Proving the ground-state spin of a seven-site cluster with 11 bonds as a site energy varies

The seven sites have one orbital each, and the 11 bonds are 1–2–…–7, 1–3, 1–4, 1–7, 2–4 and 2–7. The Hamiltonian is H = −t Σ hᵢⱼ + U Σ nᵢ↑nᵢ↓, where hᵢⱼ = Σσ (c†ᵢσ cⱼσ + h.c.) hops along a bond. Here t = 1 and U = 4, so energies are in units of t.

Let H(λ) be this Hamiltonian with the energy of site 6 raised by λ. E(S) is the finite model's lowest energy with four electrons and total spin S. Which spin is lowest at each point of 2 ≤ λ ≤ 6?

Lower bounds are rounded down, intervals where the spin is proved are rounded inwards, and those that contain a crossing outwards. Percentages come from the printed intervals.

Values on a grid prove nothing in between, but each E is a minimum of functions linear in λ, and so is concave. It therefore lies above the chord through any two lower bounds, between their points, and below the straight line ⟨H(λ)⟩ of any one trial state, whose slope is that state's occupation of the shifted sites. The lower bounds below come from verified Cholesky factorizations (the numbers of multiplets are 196 for S = 0 and 210 for S = 1; 0.2 s in all), and the lines from the lowest state at each point, rounded upwards.

λ | E(0) ≥ | line above E(0) | E(1) ≥ | line above E(1) | other spins ≥
2 | −6.9717 | −7.3292 + 0.1789λ | −7.0645 | −7.5105 + 0.2231λ | −3.7271
3 | −6.8441 | −7.1135 + 0.0899λ | −6.8887 | −7.2992 + 0.1369λ | −3.5754
4 | −6.7755 | −6.9844 + 0.0523λ | −6.7782 | −7.1336 + 0.0889λ | −3.4802
4.2 | −6.7655 | −6.9652 + 0.0476λ | −6.7611 | −7.1059 + 0.0822λ | −3.4655
6 | −6.7050 | −6.8475 + 0.0238λ | −6.6522 | −6.9181 + 0.0444λ | −3.3717

The lines above E(0) from λ = 4.2 and 6 meet at λ ≈ 4.945, at a height of −6.7298. The nearest rival chord, under E(1), is at −6.7160 there and clears both ends too, so S = 0 on that whole interval. Between λ = 4 and 4.2, the chord under E(0) minus the line −7.1336 + 0.0889λ above E(1) goes from 0.0025 to −0.00528, which gives S = 1 from 4 up to 4.06. Between λ = 4.2 and 4, the chord under E(1) minus the line −6.9652 + 0.0476λ above E(0) goes from 0.00418 to −0.0034, which gives S = 0 from 4.2 down to 4.09. The points were chosen one at a time, each near the middle of a long stretch that was still open. Using every interval's chords and the lines from its two ends, they decide this much:

point added | proved | share of the range left open
2 and 6 | S = 1 on (2, 2.59); S = 0 on (5.34, 6) | 69%
4 | S = 1 on (2, 2.74) and (3.73, 4.04); S = 0 on (4.29, 6) | 31%
3 | S = 1 on (2, 4.04); S = 0 on (4.29, 6) | 6.3%
4.2 | S = 1 on (2, 4.06); S = 0 on (4.09, 6) | 0.75%

The triplet and the singlet cross somewhere in 4.06 ≤ λ ≤ 4.09. At λ = 4 their lines' slopes are 0.0889 and 0.0523, so raising λ favours the singlet.